Which cubic operators a lower bound can do without

Example 1: GaP at 2.90 Å (triplet), in cc-pVDZ

GaP, with its nuclei 2.90 Å apart along z. We keep 8 electrons in 26 localized ROHF/cc-pVDZ orbitals of the triplet, and freeze 38 core electrons. Filled in Hartree–Fock: 1 = s(Ga), 2 = s(P), 3 = px(P). Half filled: 4 = σ(Ga–P), 5 = py(P). Empty: 6 = px(Ga), 7 = py(Ga), 8 = σ*(Ga–P). Outer (empty, and beyond the valence shells): 9–17 = s, px, py, pz, dxy, dyz, dz², dxz, dx²−y² on Ga; 18–26 = s, px, py, pz, dxy, dyz, dz², dxz, dx²−y² on P.

H is the Hamiltonian in these orbitals, defined by its integrals rounded to doubles, and E₀ is its lowest triplet energy, in this finite basis and not the continuum. Energies are in millihartree, measured from the Hartree–Fock energy, rounded to −2263.88057 hartree. Hartree–Fock means the solution that our iterations reach, which need not be the lowest. Bounds are proved, rounding errors included, and other numbers are only computed. The bounds are rounded outwards, and the windows between them come from the printed numbers. A solve can stop short of its optimum, usually by under 0.1 millihartree, so two solves of the same program can differ slightly.

A lower bound L comes from a semidefinite program that writes H − L as a sum of squares, plus terms that vanish at this electron number and spin. The P, Q and G conditions supply the squares O†O in which O is a sum of terms a_p a_q (P), of terms a†_p a†_q (Q), or of terms a†_p a_q and a constant (G). The T2′ condition supplies (C + u)†(C + u) + (C + v)(C + v)†, whose three-body parts cancel. Here C is a sum of cubic terms a†_p a_q a_r, and u and v are sums of single annihilators. We take the state with S_z = S, and use the terms of T2′ that change S_z by ½. The dual program minimizes the energy over one- and two-electron density matrices that give the vanishing terms a zero mean and no allowed square a negative one. No real state need have these relaxed density matrices. A square's mean is a quadratic form in its coefficients, so each condition says that this form's matrix has no negative eigenvalue. To write it, we normal-order the terms with respect to Hartree–Fock, and count distinct products of spin-orbital operators as orthonormal.

An upper bound comes from a trial state, for which we try two or more choices of orbitals and starting point, suggested by a rough solve with T2′, and keep the most promising. Apart from the bound, we compute the state's second-order perturbation correction, from a random sample of its terms if there are too many to sum.

A selected-CI trial state of about 2 million determinants in localized orbitals gives E₀ ≤ −192.9, and second-order perturbation theory would lower its energy by 0.03. P, Q and G give E₀ ≥ −234.6, so the window between the bounds is 41.7 wide.

The whole T2′ matrix has rows for 26³ = 17576 index triples pqr. It gives E₀ ≥ −194.7, a window of 1.8. We now shrink it. Each round tries removing each of several sets of triples, solves again, and keeps the removal that loses least per triple. We stop after 11 rounds, or sooner if we have lost 40% of the whole matrix's gain or have fewer than four candidates.

The sets are built from these groups of orbitals. A group's change in occupation is the sum of |occupation − Hartree–Fock occupation| over its orbitals.
group | orbitals | change in occupation in the trial state
s(Ga) | 1 | 0.093
filled(P) | 2, 3 | 1.087
σ(Ga–P) | 4, 8 | 0.968
py(P) | 5 | 0.013
empty(Ga) | 6, 7 | 0.102
outer(Ga) | 9–17 | 0.038
outer(P) | 18–26 | 0.086

Two measures of a set come from the present certificate, before any new solve. Its weight is its share of the squared coefficients of all the cubic terms. Its deletion cost is the mean that the squares would have at the relaxed density matrices, where they now vanish, if we just deleted those terms.

We consider the sets of triples with at least k indices in a union of up to k groups, for k = 1, 2 or 3. A round's candidates are those that hold between 5% and 60% of the remaining triples, counting as one any that would remove the same triples. We measure them all, or a random 50 if there are more. If there are more than eight, we try the five with the lowest ratio of deletion cost to (triples removed)^1.5, and three others at random.

Round 1, with 17576 triples. We try 8 of the 56 candidates.
set | triples | weight | deletion cost
(a) at least two indices in outer(Ga) | 4860 | 34% | 6.1
(b) at least two indices in filled(P) ∪ σ(Ga–P) | 1120 | 12% | 104
(c) at least two indices in σ(Ga–P) ∪ outer(Ga) | 6776 | 43% | 49.4
(d) all three indices in outer(Ga) ∪ outer(P) | 5832 | 15% | 2.1
(e) all three indices in s(Ga) ∪ outer(Ga) ∪ outer(P) | 6859 | 21% | 9.2
(f) all three indices in σ(Ga–P) ∪ outer(Ga) ∪ outer(P) | 8000 | 37% | 25.8
(g) all three indices in py(P) ∪ outer(Ga) ∪ outer(P) | 6859 | 22% | 6.1
(h) all three indices in empty(Ga) ∪ outer(Ga) ∪ outer(P) | 8000 | 29% | 8.2
Losses (here and below, from the unrounded bounds), smallest first: (d) 0.63, (a) 1.2, (h) 1.2, (e) 2.2, (g) 2.9, (f) 10.2, (c) 15.0, (b) 22.1.
We remove (d), which leaves E₀ ≥ −195.3, a window of 2.4.

Round 2, with 11744 triples. We try 8 of the 57 candidates.
set | triples | weight | deletion cost
(a) at least two indices in outer(Ga) | 1944 | 31% | 4.8
(b) at least two indices in outer(P) | 1944 | 30% | 11.9
(c) at least two indices in s(Ga) ∪ σ(Ga–P) | 648 | 8.7% | 59.9
(d) at least two indices in s(Ga) ∪ outer(Ga) | 2884 | 37% | 19.7
(e) at least two indices in py(P) ∪ outer(Ga) | 2884 | 34% | 11.4
(f) all three indices in empty(Ga) ∪ outer(P) | 602 | 2.0% | 1.0
(g) all three indices in py(P) ∪ outer(Ga) ∪ outer(P) | 1027 | 7.2% | 3.3
(h) all three indices in empty(Ga) ∪ outer(Ga) ∪ outer(P) | 2168 | 11% | 3.5
Losses, smallest first: (f) 0.22, (h) 0.58, (a) 1.1, (g) 2.3, (b) 4.1, (d) 5.5, (e) 6.3, (c) 13.5.
We remove (h), which leaves E₀ ≥ −195.9, a window of 3.0.

Round 3, with 9576 triples. We try 8 of the 48 candidates.
set | triples | weight | deletion cost
(a) at least two indices in outer(Ga) | 1458 | 29% | 3.6
(b) at least two indices in s(Ga) ∪ σ(Ga–P) | 648 | 8.8% | 55.9
(c) at least two indices in s(Ga) ∪ outer(Ga) | 2398 | 34% | 17.2
(d) at least two indices in σ(Ga–P) ∪ empty(Ga) | 896 | 15% | 60.8
(e) at least two indices in py(P) ∪ outer(Ga) | 2398 | 33% | 10.2
(f) all three indices in s(Ga) ∪ py(P) ∪ outer(Ga) | 602 | 11% | 4.3
(g) all three indices in s(Ga) ∪ outer(Ga) ∪ outer(P) | 1027 | 9.0% | 3.6
(h) all three indices in py(P) ∪ outer(Ga) ∪ outer(P) | 1027 | 9.2% | 3.3
Losses, smallest first: (a) 0.95, (g) 2.4, (h) 2.5, (f) 2.6, (c) 5.8, (e) 6.7, (b) 14.3, (d) 17.5.
We remove (a), which leaves E₀ ≥ −196.8, a window of 3.9.

Round 4, with 8118 triples. We try 8 of the 42 candidates.
set | triples | weight | deletion cost
(a) at least one index in filled(P) | 3266 | 34% | 133
(b) at least one index in outer(Ga) | 4536 | 11% | 13.2
(c) at least two indices in s(Ga) ∪ outer(P) | 2398 | 59% | 28.7
(d) at least two indices in filled(P) ∪ σ(Ga–P) | 1120 | 21% | 94.2
(e) at least two indices in empty(Ga) ∪ outer(P) | 2178 | 60% | 26.4
(f) at least two indices in outer(Ga) ∪ outer(P) | 4374 | 62% | 21.1
(g) all three indices in s(Ga) ∪ σ(Ga–P) ∪ outer(P) | 999 | 41% | 65.2
(h) all three indices in py(P) ∪ outer(Ga) ∪ outer(P) | 784 | 9.5% | 4.4
Losses, smallest first: (h) 2.5, (f) 7.6, (c) 10.1, (e) 10.2, (g) 11.8, (b) 12.0, (d) 24.7, (a) 31.7.
We remove (f), which leaves E₀ ≥ −204.4, a window of 11.5.

Round 5, with 3744 triples. We try 8 of the 46 candidates.
set | triples | weight | deletion cost
(a) at least one index in empty(Ga) | 1584 | 33% | 22.0
(b) at least one index in outer(Ga) | 1620 | 23% | 11.5
(c) at least two indices in filled(P) ∪ σ(Ga–P) | 1120 | 44% | 64.5
(d) at least two indices in σ(Ga–P) ∪ outer(Ga) | 944 | 27% | 34.1
(e) at least two indices in py(P) ∪ outer(Ga) | 454 | 8.0% | 5.5
(f) at least two indices in empty(Ga) ∪ outer(Ga) | 720 | 22% | 9.6
(g) at least two indices in empty(Ga) ∪ outer(P) | 720 | 13% | 7.8
(h) all three indices in filled(P) ∪ empty(Ga) ∪ outer(P) | 380 | 15% | 23.3
Losses, smallest first: (f) 4.0, (g) 4.1, (e) 6.2, (b) 9.4, (h) 12.5, (a) 14.5, (d) 16.7, (c) 26.9.
We remove (f), which leaves E₀ ≥ −208.4, a window of 15.5.

Round 6, with 3024 triples. We try 8 of the 43 candidates.
set | triples | weight | deletion cost
(a) at least one index in s(Ga) | 859 | 19% | 16.0
(b) at least one index in empty(Ga) | 864 | 17% | 10.9
(c) at least one index in outer(Ga) | 972 | 9.2% | 6.3
(d) at least one index in outer(P) | 1620 | 50% | 41.2
(e) at least two indices in σ(Ga–P) ∪ py(P) | 648 | 33% | 35.8
(f) at least two indices in σ(Ga–P) ∪ empty(Ga) | 608 | 22% | 26.2
(g) at least two indices in empty(Ga) ∪ outer(P) | 648 | 9.2% | 1.4
(h) all three indices in σ(Ga–P) ∪ py(P) ∪ outer(P) | 270 | 19% | 20.1
Losses, smallest first: (g) 2.4, (c) 6.6, (a) 9.2, (b) 10.5, (h) 14.5, (f) 15.3, (e) 20.5, (d) 21.6.
We remove (g), which leaves E₀ ≥ −210.8, a window of 17.9.

Of the 39.9 that the whole matrix gains over P, Q and G, 67% of the triples keep 98%, 46% of the triples keep 95% and 14% of the triples keep 60%.

Example 2: BeN⁺ at 2.00 Å (triplet), in 6-31G

The definitions and methods carry over from above, with every symbol now referring to this example.

BeN⁺, with its nuclei 2.00 Å apart along z. We keep 6 electrons in 16 localized ROHF/6-31G orbitals of the triplet, and freeze 4 core electrons. Filled in Hartree–Fock: 1 = σ(Be–N), 2 = s(N). Half filled: 3 = px(N), 4 = py(N). Empty: 5 = sp(Be), 6 = px(Be), 7 = py(Be), 8 = σ*(Be–N). Outer (empty, and beyond the valence shells): 9–12 = s, px, py, pz on Be; 13–16 = s, px, py, pz on N.

Energies are in millihartree, measured from the Hartree–Fock energy, rounded to −68.62060 hartree.

A selected-CI trial state of about 20,000 determinants in natural orbitals gives E₀ ≤ −112.62, and second-order perturbation theory would lower its energy by less than 0.01. P, Q and G give E₀ ≥ −125.63, so the window between the bounds is 13.01 wide.

The whole T2′ matrix has rows for 16³ = 4096 index triples pqr. It gives E₀ ≥ −113.14, a window of 0.52. We now shrink it.

We sort the orbitals into classes: f = 1, 2 (filled); h = 3, 4 (half filled); e = 5–8 (empty valence); o = 9–16 (outer). A pattern such as o†fo stands for the terms a†_p a_q a_r with p in o, one of q and r in f and the other in o, and ∗ is any orbital.

We consider the patterns with at most one ∗.

Round 1, with 4096 triples. We try 8 of the 25 candidates.
set | triples | weight | deletion cost
f†o∗ | 384 | 1.2% | 9.6
e†h∗ | 240 | 4.7% | 14.3
e†oo | 256 | 0.5% | 0.27
o†eo | 512 | 14% | 0.85
o†oo | 512 | 6.3% | 0.24
o†o∗ | 1536 | 46% | 5.0
∗†he | 256 | 6.3% | 10.8
∗†oo | 1024 | 7.0% | 4.5
Losses (here and below, from the unrounded bounds), smallest first: e†oo 0.02, o†oo 0.04, o†eo 0.10, ∗†oo 0.26, o†o∗ 0.55, f†o∗ 0.65, ∗†he 1.2, e†h∗ 1.3.
We remove e†oo, which leaves E₀ ≥ −113.16, a window of 0.54.

Round 2, with 3840 triples. We try 8 of the 24 candidates.
set | triples | weight | deletion cost
o†h∗ | 480 | 13% | 13.5
o†eo | 512 | 14% | 0.89
o†e∗ | 896 | 27% | 4.7
o†oo | 512 | 6.3% | 0.28
o†o∗ | 1536 | 45% | 4.8
∗†fe | 256 | 11% | 13.7
∗†fo | 512 | 22% | 6.1
∗†oo | 768 | 6.4% | 4.0
Losses, smallest first: o†oo 0.07, o†eo 0.10, ∗†oo 0.25, ∗†fo 0.64, o†o∗ 0.66, o†e∗ 0.84, ∗†fe 1.5, o†h∗ 2.5.
We remove o†oo, which leaves E₀ ≥ −113.22, a window of 0.60.

Round 3, with 3328 triples. We try 8 of the 23 candidates.
set | triples | weight | deletion cost
h†o∗ | 384 | 1.7% | 2.8
e†f∗ | 240 | 11% | 37.9
e†h∗ | 240 | 5.3% | 14.4
e†o∗ | 512 | 7.0% | 2.6
o†eo | 512 | 14% | 0.83
o†e∗ | 896 | 29% | 4.6
o†o∗ | 1024 | 42% | 3.5
∗†eo | 1024 | 16% | 5.7
Losses, smallest first: o†eo 0.11, e†o∗ 0.22, h†o∗ 0.41, o†o∗ 0.59, ∗†eo 0.75, o†e∗ 0.96, e†h∗ 1.6, e†f∗ 2.5.
We remove o†eo, which leaves E₀ ≥ −113.34, a window of 0.72.

Round 4, with 2816 triples. We try 8 of the 22 candidates.
set | triples | weight | deletion cost
e†h∗ | 240 | 6.4% | 14.8
e†e∗ | 448 | 20% | 16.0
e†o∗ | 512 | 7.8% | 2.5
o†ho | 256 | 12% | 0.97
o†e∗ | 384 | 16% | 3.6
o†o∗ | 512 | 35% | 2.6
∗†ho | 512 | 15% | 2.5
∗†oo | 256 | 0.1% | 1.2
Losses, smallest first: o†ho 0.18, ∗†oo 0.19, e†o∗ 0.36, o†o∗ 0.48, ∗†ho 0.80, o†e∗ 0.84, e†e∗ 1.3, e†h∗ 1.8.
We remove e†o∗, which leaves E₀ ≥ −113.69, a window of 1.07.

Round 5, with 2304 triples. We try 8 of the 30 candidates.
set | triples | weight | deletion cost
f†eo | 128 | 0.1% | 1.4
f†oo | 128 | 0.0% | 0.60
h†o∗ | 384 | 1.8% | 2.0
o†f∗ | 480 | 35% | 20.7
o†ho | 256 | 14% | 0.97
o†o∗ | 512 | 44% | 2.9
∗†ho | 384 | 15% | 2.1
∗†oo | 256 | 0.1% | 1.2
Losses, smallest first: f†oo 0.18, ∗†oo 0.26, o†ho 0.31, f†eo 0.37, h†o∗ 0.55, o†o∗ 0.88, ∗†ho 0.90, o†f∗ 3.7.
We remove ∗†oo, which leaves E₀ ≥ −113.95, a window of 1.33.

Round 6, with 2048 triples. We try 8 of the 29 candidates.
set | triples | weight | deletion cost
h†h∗ | 120 | 5.4% | 7.0
h†o∗ | 256 | 1.7% | 1.3
o†fo | 256 | 31% | 2.5
o†ho | 256 | 17% | 1.3
o†e∗ | 384 | 15% | 4.0
o†o∗ | 512 | 47% | 4.0
∗†ho | 384 | 17% | 2.3
∗†eo | 256 | 0.1% | 1.7
Losses, smallest first: h†o∗ 0.44, ∗†eo 0.47, o†ho 0.51, o†fo 0.72, h†h∗ 0.86, ∗†ho 1.0, o†e∗ 1.5, o†o∗ 1.6.
We remove h†o∗, which leaves E₀ ≥ −114.39, a window of 1.77.

Round 7, with 1792 triples. We try 8 of the 24 candidates.
set | triples | weight | deletion cost
f†f∗ | 120 | 11% | 8.5
f†eo | 128 | 0.0% | 0.70
f†o∗ | 256 | 0.5% | 1.6
o†fe | 128 | 4.6% | 2.1
o†ho | 256 | 18% | 1.5
o†o∗ | 512 | 48% | 4.4
∗†fe | 256 | 15% | 13.6
∗†ho | 320 | 18% | 2.0
Losses, smallest first: f†eo 0.35, o†fe 0.53, o†ho 0.64, f†o∗ 0.91, ∗†ho 0.94, o†o∗ 1.9, f†f∗ 2.7, ∗†fe 2.9.
We remove o†ho, which leaves E₀ ≥ −115.03, a window of 2.41.

Round 8, with 1536 triples. We try 8 of the 21 candidates.
set | triples | weight | deletion cost
f†eo | 128 | 0.0% | 0.66
f†o∗ | 256 | 0.6% | 1.5
e†f∗ | 112 | 11% | 40.0
o†fo | 256 | 40% | 3.3
o†f∗ | 480 | 47% | 22.1
o†h∗ | 224 | 6.3% | 12.7
o†e∗ | 384 | 17% | 4.4
∗†fo | 320 | 40% | 3.7
Losses, smallest first: f†eo 0.34, f†o∗ 0.92, o†fo 1.3, ∗†fo 1.6, o†e∗ 2.2, e†f∗ 3.8, o†h∗ 4.5, o†f∗ 6.1.
We remove f†eo, which leaves E₀ ≥ −115.37, a window of 2.75.

Round 9, with 1408 triples. We try 8 of the 20 candidates.
set | triples | weight | deletion cost
f†h∗ | 120 | 7.4% | 4.3
f†o∗ | 128 | 0.8% | 0.88
e†f∗ | 112 | 10% | 40.0
o†fo | 256 | 43% | 3.4
o†f∗ | 480 | 50% | 22.3
o†ee | 128 | 7.1% | 1.5
o†e∗ | 384 | 16% | 4.5
∗†fo | 320 | 43% | 3.9
Losses, smallest first: o†ee 0.15, f†o∗ 0.58, f†h∗ 1.3, o†fo 1.4, ∗†fo 1.8, o†e∗ 2.2, e†f∗ 4.1, o†f∗ 6.4.
We remove o†ee, which leaves E₀ ≥ −115.52, a window of 2.90.

Round 10, with 1280 triples. We try 8 of the 19 candidates.
set | triples | weight | deletion cost
f†f∗ | 120 | 16% | 8.0
f†o∗ | 128 | 0.9% | 0.87
o†fo | 256 | 46% | 3.3
o†he | 128 | 3.8% | 1.6
o†h∗ | 224 | 6.4% | 12.7
o†e∗ | 256 | 9.6% | 3.4
∗†fh | 128 | 13% | 27.7
∗†fo | 320 | 47% | 3.8
Losses, smallest first: f†o∗ 0.60, o†he 1.3, o†fo 1.4, ∗†fo 1.8, o†e∗ 2.1, f†f∗ 2.7, ∗†fh 4.6, o†h∗ 4.8.
We remove f†o∗, which leaves E₀ ≥ −116.12, a window of 3.50.

Round 11, with 1152 triples. We try 8 of the 21 candidates.
set | triples | weight | deletion cost
f†e∗ | 96 | 4.0% | 7.5
e†he | 64 | 3.9% | 3.4
o†fe | 128 | 6.2% | 2.0
o†fo | 256 | 45% | 3.2
o†he | 128 | 3.8% | 1.6
o†e∗ | 256 | 10% | 3.6
∗†he | 256 | 8.6% | 7.2
∗†ee | 128 | 2.5% | 4.4
Losses, smallest first: ∗†ee 0.53, e†he 0.76, o†fe 0.87, o†he 1.3, o†fo 1.4, f†e∗ 1.5, o†e∗ 2.2, ∗†he 2.9.
We remove ∗†ee, which leaves E₀ ≥ −116.66, a window of 4.04.

Of the 12.49 that the whole matrix gains over P, Q and G, 69% of the triples keep 98%, 44% of the triples keep 90% and 25% of the triples keep 72%.